Temple and Lehmann bounds for a sum of two powers in the s wave

In the continuum in three dimensions, H = −∇² + V(r) (ħ = 1, mass ½), with V(r) = r^(1/3) − 15/r. Bound the lowest level E with ℓ = 0, using N-term polynomials in r times r e^(−8r) or in r² times r e^(−15r²) as reduced radial functions. Errors are relative to the kinetic energy.

Bounds are rounded outwards (lower ones down, upper ones up), and Temple's parameter ρ is rounded down. Errors and the gap come from the printed numbers.

Temple's bound, E ≥ ⟨H⟩ − σ²/(ρ − ⟨H⟩) with σ² = ⟨H²⟩ − ⟨H⟩², follows from (H − E)(H − ρ) ≥ 0. It needs a ρ above ⟨H⟩ and no higher than the rest of this sector's spectrum. Interval arithmetic shows V ≥ 0.986 − 15.1/r. That Coulomb potential, a constant plus −b/r with b = 15.1, adds −b²/(2n + 2)² to that constant for n nodes. It therefore has its second level at 0.986 − (15.1/4)² ≈ −13.26, so take ρ = −14. For reference, node counting gives −55.6869361 < E < −55.6869359, with a kinetic energy near 56.4. The tables give the N-term Ritz upper bound, that state's variance and Temple bound, and Lehmann's lower bound. Brackets give errors from the middle of the node count's interval.

For u = r e^(−8r), Hu/u = 1/r − 64 + r^(1/3). ⟨1/r⟩ = 8 and ⟨r^(1/3)⟩ ≈ 0.551256, so ⟨H⟩ ≈ −55.44874. The square is 1/r² − 128/r + 2/r^(2/3) + 4096 − 128r^(1/3) + r^(2/3), so ⟨H²⟩ ≈ 128.000 − 1024.000 + 7.560 + 4096.000 − 70.561 + 0.316 ≈ 3137.315 and σ² ≈ 62.75. Temple subtracts 62.75/41.45 ≈ 1.514.
With u normalized and ru added, the matrices of 1, H and H² are S ≈ [[1, 0.1875], [0.1875, 0.046875]], H ≈ [[−55.4487, −10.8852], [−10.8852, −1.7814]] and G ≈ [[3137.32, 507.735], [507.735, 294.74]]. From the unrounded entries, Ritz's equation is λ² + 25.4824861λ − 1681.95590 ≈ 0. Lehmann's bound, the best Temple bound in the span, is the root below ρ of det(G − ρH − λ(H − ρS)), here λ² − 369.033496λ − 23651.5679 ≈ 0.
N | Ritz | its σ² | its Temple bound | Lehmann
1 | −55.44 (0.44%) | 62.8 | −57.0 (2.3%) | −57.0 (2.3%)
2 | −55.68650 (0.00077%) | 0.192 | −55.6912 (0.0076%) | −55.68733 (0.00070%)
3 | −55.6869343 (3.0×10⁻⁶%) | 0.00219 | −55.686987 (0.000090%) | −55.6869409 (8.7×10⁻⁶%)
At N = 3, the Ritz state's innermost 1% of probability carries 87% of σ², and its outermost 1% carries 2%. The node count's ρ = −13.2 would take Lehmann's bound to −55.6869405 (8.0×10⁻⁶%).

For u = r e^(−15r²), Hu/u = −15/r + 90 + r^(1/3) − 900r². ⟨1/r⟩ = 2√30/√π ≈ 6.180387, ⟨r^(1/3)⟩ ≈ 0.5778743 and ⟨r²⟩ = 1/20 = 0.05, so ⟨H⟩ ≈ −47.1279. The square is 225/r² − 2700/r − 30/r^(2/3) + 8100 + 180r^(1/3) + r^(2/3) + 27000r − 162000r² − 1800r^(7/3) + 810000r⁴, so ⟨H²⟩ ≈ 13500.0 − 16687.0 − 97.6 + 8100.0 + 104.0 + 0.3 + 5562.3 − 8100.0 − 57.8 + 3375.0 ≈ 5699 and σ² ≈ 3478. Temple subtracts 3478/33.13 ≈ 105.0.
Adding r²u gives S ≈ [[1, 0.05], [0.05, 0.00416667]], H ≈ [[−47.1279, −2.30809], [−2.30809, −0.0656592]] and G ≈ [[5699.29, 166.003], [166.003, 12.8651]]. From the unrounded entries, Ritz's equation is λ² + 18.7300λ − 1339.74 ≈ 0. Lehmann's is λ² − 1.14796λ − 18063.8 ≈ 0.
N | Ritz | its σ² | its Temple bound | Lehmann
1 | −47.1 (15%) | 3478 | −152.2 (171%) | −152.2 (171%)
2 | −47.146 (15%) | 3568 | −154.8 (176%) | −133.9 (139%)
3 | −51.66 (7.1%) | 3468 | −143.8 (156%) | −106.7 (90%)
4 | −51.97 (6.6%) | 3650 | −148.1 (164%) | −101.4 (81%)
6 | −53.37 (4.1%) | 3680 | −146.9 (162%) | −88.4 (58%)
8 | −54.03 (2.9%) | 3649 | −145.2 (159%) | −80.5 (44%)
At N = 8 (0.1 s), the Ritz state's innermost 1% of probability carries 81% of σ², and its outermost 1% carries 1%.

With ρ = −14, the tables give at best −55.6869409 ≤ E ≤ −55.6869343, a gap of 0.000012%.